The lowest energy per electron in the attractive Hubbard model on a chain with triangles, four-rings and five sites per cell

Spin-½ electrons move on an infinite one-dimensional lattice with sites A, B, C, D and E in each cell. Each cell's bonds, with the far end's cell offset in brackets, are of four types:
  α: A–B
  β: A–D, B–D, D–A(1), D–B(1)
  γ: A–E, B–C
  δ: C–E
Coordination numbers are 4 for A, B and D, and 2 for C and E.

  H = −Σ_bonds t T_ij + Σ_sites U d_i,

with T_ij = Σ_σ (c†_iσ c_jσ + h.c.), n_i = n_i↑ + n_i↓ and d_i = n_i↑ n_i↓. Here t = 1 and U = −4. What is the least x = x_c for which H + xN ≥ 0 at every electron number N? Then −x_c is the infimum of the energy per electron.

Bounds are rounded outwards (lower ones down, upper ones up), and Lanczos's values of Δ up. Percentages come from the printed bounds.

A lower bound on x_c. A pair of energy Δ shows that x_c ≥ −Δ/2. At wave number k the one-electron levels solve ε⁵ − (8 + 4 cos k)ε³ + (4 + 4 cos k)ε² + (8 + 8 cos k)ε = 0. Apply c†_A↑ c†_A↓ + c†_B↑ c†_B↓ + c†_D↑ c†_D↓, summed over the cells R with phase exp(ikR) at k = 0, to the empty lattice. Lanczos's recursion from this state has the diagonal elements −4, −24/11, ≈−0.57317, ≈−1.7412, ≈−0.38406 and squared couplings 44/3, 3706/363, ≈9.6243, ≈8.6134. Numbers marked ≈ are rounded from exact fractions, which the later steps use. Two vectors give Δ = −34/11 − √(100/121 + 44/3) ≤ −7.0270, and further ones −7.6468, −7.8216 and −7.8720.
A larger basis has every configuration, up to translation, that H reaches in a few steps from a pair within one site. With 143 of them, the lowest Δ is about −7.896 at k = 0, −7.859 at π/6, −7.748 at π/3, −7.570 at π/2, −7.339 at 2π/3, −7.090 at 5π/6 and −6.948 at π. At k = 0 the proved bounds are:
steps | configurations | x_c is at least
1 | 21 | 3.5505
2 | 43 | 3.8501
3 | 67 | 3.9177
4 | 93 | 3.9390
6 | 143 | 3.9480
9 | 217 | 3.9492
12 | 293 | 3.9493
One electron at k = 0 has energy at most −3.6038, so x_c ≥ 3.6038, which is no better.

An upper bound. Spread the terms of one cell of H + xN over equivalent places in a cluster operator h, or in several (I, II, …). The whole is then a positive sum of symmetric copies of these, so if the empty state is lowest in each, it is an exact ground state. The table has the least x for which this was proved, with each type of term's total shared equally and with the shares optimized. In equal sharing, each of several clusters counts once for every symmetric copy that it has per cell. The equivalent sites are A ~ B and C ~ E. Sites are named by position, so B1 is site B of cell 1.
row | sites | bonds | equal weights | optimized | excess over 3.9493 | seconds
(a) | A0 B0; C0 E0; A0 E0; A0 D0 | 1α; 1δ; 1γ; 1β | 5.124 | 4.684 | 19% | <0.1
(b) | A0 B0 D0; A0 C0 E0 | 1α 2β; 1γ 1δ | 5.108 | 4.430 | 12% | 0.1
(c) | A0 B0 C0 E0; D0 A1 B1 D1 | 1α 2γ 1δ; 1α 4β | 5.192 | 4.263 | 7.9% | <0.1
(d) | A0 B0 C0 E0; A0 C0 D0 E0 | 1α 2γ 1δ; 1β 1γ 1δ | 4.744 | 4.627 | 17% | 0.2
(e) | A0 B0 C0 D0 E0 | 1α 2β 2γ 1δ | 4.389 | 4.389 | 11% | <0.1
(f) | D0 A1 B1 C1 D1 E1 | 1α 4β 2γ 1δ | 4.231 | 4.231 | 7.1% | 0.2
(g) | A0 B0 C0 D0 E0 A1 B1 | 2α 4β 2γ 1δ | 4.224 | 4.179 | 5.8% | 0.6
(h) | A0 D0 A1 B1 C1 D1 E1 | 1α 5β 2γ 1δ | 4.645 | 4.149 | 5.1% | 0.8
(i) | A0 B0 D0 A1 B1 C1 D1 E1 | 2α 6β 2γ 1δ | 4.482 | 4.095 | 3.7% | 4

Row (a), with sites numbered from 1 as listed, has bonds α 12 in I, δ 12 in II, γ 12 in III and β 12 in IV. At x = 4.69, take
  h on I = −T_12 − 1.848(d_1 + d_2)/2 + 2.518(n_1 + n_2)/2.
  h on II = −T_12 + 2.007(n_1 + n_2)/2.
  h on III = −2 T_12 + 0.104 d_1 − 8 d_2 + 0.546 n_1 + 7.373 n_2.
  h on IV = −4 T_12 − 6.256 d_1 − 4 d_2 + 6.316 n_1 + 4.69 n_2.
With 1, 2, … electrons the lowest levels are all positive: about 0.26, 0.003, 1.85, 3.19 on I; 0.004, 0.007, 2.01, 4.01 on II; 0.003, 0.006, 5.83, 7.94 on III; 1.42, 0.01, 7.37, 11.76 on IV. So x_c ≤ 4.69. The table's 4.684 has a separate certificate, not shown, with less rounded coefficients.

Row (b) has bonds α 12, β 13 23 in I and γ 13, δ 23 in II. At x = 4.43, take
  h on I = −T_12 − 4(T_13 + T_23)/2 − 8.121(d_1 + d_2)/2 − 4 d_3 + 8.276(n_1 + n_2)/2 + 4.43 n_3.
  h on II = −2 T_13 − T_23 + 0.121 d_1 − 0.861 d_2 − 7.139 d_3 + 0.584 n_1 + 1.075 n_2 + 7.785 n_3.
The levels are all positive: about 0.88, 0.002, 3.90, 5.60, 10.63, 13.29 on I; 0.0004, 0.0007, 0.83, 1.22, 8.14, 11.01 on II. So x_c ≤ 4.43.

Row (c) has bonds α 12, γ 14 23, δ 34 in I and α 23, β 12 13 24 34 in II. At x = 4.27, take
  h on I = 0.063 T_12 − 2(T_14 + T_23)/2 − T_34 + 0.058(d_1 + d_2)/2 − 8(d_3 + d_4)/2 + 0.515(n_1 + n_2)/2 + 8.54(n_3 + n_4)/2.
  h on II = −1.063 T_23 − 4(T_12 + T_13 + T_24 + T_34)/4 − 8.058(d_2 + d_3)/2 − 4(d_1 + d_4)/2 + 8.025(n_2 + n_3)/2 + 4.27(n_1 + n_4)/2.
The levels are all positive: about 0.005, 0.008, 0.01, 0.03, 2.93, 4.32, 8.29, 10.17 on I; 0.50, 0.008, 1.62, 2.15, 5.57, 7.25, 10.91, 12.53 on II. So x_c ≤ 4.27. The table's 4.263 has a separate certificate.

Row (f) has bonds α 23, β 12 13 25 35, γ 26 34, δ 46. At x = 4.24, take
  h = −T_23 − 4(T_12 + T_13 + T_25 + T_35)/4 − 2(T_26 + T_34)/2 − T_46 − 8(d_2 + d_3)/2 − 8(d_4 + d_6)/2 − 4(d_1 + d_5)/2 + 8.48(n_2 + n_3)/2 + 8.48(n_4 + n_6)/2 + 4.24(n_1 + n_5)/2.
The levels are all positive: about 0.46, 0.01, 1.61, 2.13, 4.73, 5.50, 8.71, 10.13, 13.75, 15.99, 20.16, 22.40. So x_c ≤ 4.24. The table's 4.231 has a separate certificate.

Row (i) is best, and equal weights reach only 4.224. Result: 3.9493 ≤ x_c ≤ 4.095. So no larger complex can lie more than 0.1457 per electron below the best of the trial states. The upper bound comes from row (i), by a separate certificate that is not shown.